Weighted cluster bounds for the t–J model on the hyperkagome lattice at n = 1/2

Spin-½ electrons move on an infinite three-dimensional lattice with sites A, B, C, D, E and F in each cell, and the operators c are projected so that no site is doubly occupied. Each cell's bonds, with the far end's cell offset in brackets, are A–B, A–C, A–D, B–C, B–E, C–F, D–B(1,0,0), D–E(1,0,0), E–C(0,1,0), E–F(0,1,0), F–A(0,0,1), F–D(0,0,1). Each site has four bonds.

  H = Σ_bonds [−t T_ij + J(S_i·S_j − (1/4) n_i n_j)],

with T_ij = Σ_σ (c†_iσ c_jσ + h.c.), n_i = n_i↑ + n_i↓ and S_i the spin at i. Here t = 1 and J = 1. There are n = 1/2 electrons per site, or 3 per cell, and e is the ground-state energy per site. How well do clusters of 2 to 10 sites bound e from below?

Bounds are rounded outwards (lower ones down, upper ones up). Unless stated otherwise, gaps and percentages come from the printed numbers.

Single bonds. First write H as a sum of two-site operators h.
  12 per cell: h = −T_12 + S_1·S_2 − 0.25 n_1 n_2. With N = 0 to 2 electrons the lowest levels are 0, −1 and −1.
A bond holds N = 1 on average, and that level lies on the levels' lower convex hull, so e ≥ 2 × [−1] = −2.0000.

Upper bounds come from trial states. Uncorrelated sites, filled at random, have energy −0.125. A Fermi sea with one fixed spin direction on each site (a net spin of 0.25 per site) gives e ≤ −0.8771. Separate rods holding 19/24 of the bonds, in matrix-product states of bond dimension 120, give e ≤ −1.0785. A gap is the distance from a lower bound to −1.0785, relative to the energy −0.125 + 1.0785 = 0.9535 gained over the uncorrelated sites.

Anderson's clusters. Averaging a ground state over the lattice's symmetries keeps its energy and gives equivalent terms equal means. All sites are equivalent. So if a cluster operator h has the same total coefficient, for each type of term, as one cell of H − μ Σ n_i, then 6e − 3μ = ⟨h⟩, which is at least the lowest level λ of h over all sectors of particle number and Sᶻ. Each bound has its own best μ, and a cluster's means refer to a mixture of the lowest states of h with the right density. The table gives the lower bound on e when each total is shared equally, and when the shares are optimized. Sites are named by position, so B100 is site B of cell (1,0,0).
row | sites | shape | bonds | largest sector | equal weights | optimized | gap | seconds
(a) | A000 B000 C000 | triangle | 3 | 6 | −1.6667 | −1.6667 | 62% | <0.1
(b) | A000 B000 C000 D000 | triangle, one dangling site | 4 | 12 | −1.7192 | −1.6667 | 62% | <0.1
(c) | D000 A100 B100 C100 E100 | two triangles | 6 | 30 | −1.5271 | −1.4452 | 38% | 0.1
(d) | A000 D000 B100 E100 C110 F110 | two triangles, one dangling site | 7 | 90 | −1.5148 | −1.4025 | 34% | 0.3
(e) | D010 E100 A110 B110 C110 E110 F110 | three triangles | 9 | 210 | −1.4885 | −1.3509 | 29% | 0.4
(f) | A000 D000 A100 B100 C100 E100 C110 F110 | three triangles, one dangling site | 10 | 560 | −1.4699 | −1.3299 | 26% | 1
(g) | D011 E101 F110 A111 B111 C111 D111 E111 F111 | four triangles | 12 | 1680 | −1.4357 | −1.2990 | 23% | 1
(h) | A000 D000 B100 E100 A110 B110 C110 F110 A111 D111 | four triangles, one dangling site | 13 | 4200 | −1.4574 | −1.2989 | 23% | 10
With equal weights (b) and (h) each lose to some smaller cluster. Optimized, (d) with 6 sites beats every equal-weight row.

Number the sites as listed, from 1. Row (b) has bonds 12 13 14 23. Its optimized weights, at μ = −0.58, round to
  h = −6.39(T_12 + T_13)/2 − 2.86 T_14 − 2.75 T_23 + 5.37(S_1·S_2 + S_1·S_3)/2 + 3.48 S_1·S_4 + 3.15 S_2·S_3 − 0.75(n_1 n_2 + n_1 n_3)/2 − 1.27 n_1 n_4 − 0.98 n_2 n_3 + 2.19 n_1 + 1.48(n_2 + n_3)/2 − 0.19 n_4.
With 0, 1, 2, … electrons the lowest levels are about 0.00, −5.40, −8.260, −8.14, −4.49. The proved minimum gives e ≥ [−8.2601 − 0.58 × 3]/6 ≥ −1.6667.

Row (c) has bonds 13 15 23 24 34 35. Its optimized weights, at μ = −0.3, round to
  h = −11.9(T_13 + T_23 + T_34 + T_35)/4 − 0.1(T_15 + T_24)/2 + 12.41(S_1·S_3 + S_2·S_3 + S_3·S_4 + S_3·S_5)/4 − 0.41(S_1·S_5 + S_2·S_4)/2 − 4.23(n_1 n_3 + n_2 n_3 + n_3 n_4 + n_3 n_5)/4 + 1.23(n_1 n_5 + n_2 n_4)/2 − 2.11(n_1 + n_2 + n_4 + n_5)/4 + 3.91 n_3.
The levels are about 0.00, −4.69, −7.770, −7.772, −7.772, −5.96. The proved minimum gives e ≥ [−7.7723 − 0.3 × 3]/6 ≥ −1.4454. A separate certificate, not shown, has less rounded coefficients, and its own minimum over all particle numbers gives −1.4452.

Row (d) has bonds 12 23 24 34 45 46 56. Its optimized weights, at μ = −0.72, round to
  h = −1.55 T_12 − 0.63 T_23 − 3.43 T_24 − 1.82 T_34 − 4.54(T_45 + T_46)/2 − 0.03 T_56 + 3.09 S_1·S_2 − 0.29 S_2·S_3 + 3.76 S_2·S_4 + 1.11 S_3·S_4 + 4.81(S_4·S_5 + S_4·S_6)/2 − 0.48 S_5·S_6 − 0.72 n_1 n_2 − 0.22 n_2 n_3 − 0.96 n_2 n_4 + 0.09 n_3 n_4 − 0.77(n_4 n_5 + n_4 n_6)/2 − 0.42 n_5 n_6 + 0.96 n_1 + 1.68 n_2 − 0.82 n_3 + 2.26 n_4 + 0.24(n_5 + n_6)/2.
The levels are about 0.00, −4.05, −6.251, −6.256, −6.259, −6.260, −4.28. The proved minimum gives e ≥ [−6.2598 − 0.72 × 3]/6 = −1.4033. A separate certificate with less rounded coefficients gives −1.4025.

Row (g) has bonds 15 18 26 29 34 37 45 46 47 56 58 69. In its certificate, at μ = −1.02, h is the sum over rows of the coefficient times the average of the operators.
operators | equal share | mean at equal shares (uncertified) | optimized coefficient, rounded
T_ij, total −12:
  T_15, T_26, T_34, T_47, T_58, T_69 | 1/2 | 0.58 | −6.67
  T_18, T_29, T_37 | 1/4 | 0.72 | 0.71
  T_45, T_46, T_56 | 1/4 | 0.42 | −6.04
S_i·S_j, total 12:
  S_1·S_5, S_2·S_6, S_3·S_4, S_4·S_7, S_5·S_8, S_6·S_9 | 1/2 | −0.11 | 8.93
  S_1·S_8, S_2·S_9, S_3·S_7 | 1/4 | −0.09 | −0.77
  S_4·S_5, S_4·S_6, S_5·S_6 | 1/4 | −0.06 | 3.84
n_i n_j, total −3:
  n_1 n_5, n_2 n_6, n_3 n_4, n_4 n_7, n_5 n_8, n_6 n_9 | 1/2 | 0.20 | −1.52
  n_1 n_8, n_2 n_9, n_3 n_7 | 1/4 | 0.12 | −0.01
  n_4 n_5, n_4 n_6, n_5 n_6 | 1/4 | 0.26 | −1.47
n_i, total 6.12:
  n_1, n_2, n_3, n_7, n_8, n_9 | 2/3 | 0.48 | 1.61
  n_4, n_5, n_6 | 1/3 | 0.54 | 4.51
The levels are about 0.00, −3.19, −4.719, −4.730, −4.734, −4.734, −4.735, −4.734, −3.77, −1.84. The proved minimum gives e ≥ [−4.7350 − 1.02 × 3]/6 ≥ −1.2992. A separate certificate with less rounded coefficients gives −1.2990. Equal weights let ⟨T_18⟩ exceed ⟨T_45⟩ by 0.30, and the optimum brings both to about 0.53.

Reweighting (g) gains 0.1367, or 38% of its gap at equal weights. By the unrounded bounds of separate runs, reweighting only T_ij gives 50% of that gain, only n_i n_j gives 11%, only S_i·S_j gives 7% and only n_i gives 2%. Reweighting all but T_ij gives 69%, all but n_i n_j gives 99%, all but S_i·S_j gives 69% and all but n_i gives 97%.

The gap 0.2205 of (g) splits among the terms of H by the difference of their uncertified means:
term | coefficient per site | mean in the bound | in the best trial state | part of the gap
T_ij | −2 | 0.52573 | 0.41749 | 0.2165
S_i·S_j | 2 | −0.07378 | −0.06922 | 0.0091
n_i n_j | −0.5 | 0.19983 | 0.21029 | −0.0052
These approximate parts add up to 0.2204.

Result: −1.2989 ≤ e ≤ −1.0785, a gap of 23%. The lower bound comes from row (h), by a separate certificate that is not shown. The best mean-field energy found, −0.8771, is too high by 0.2014 to 0.4218.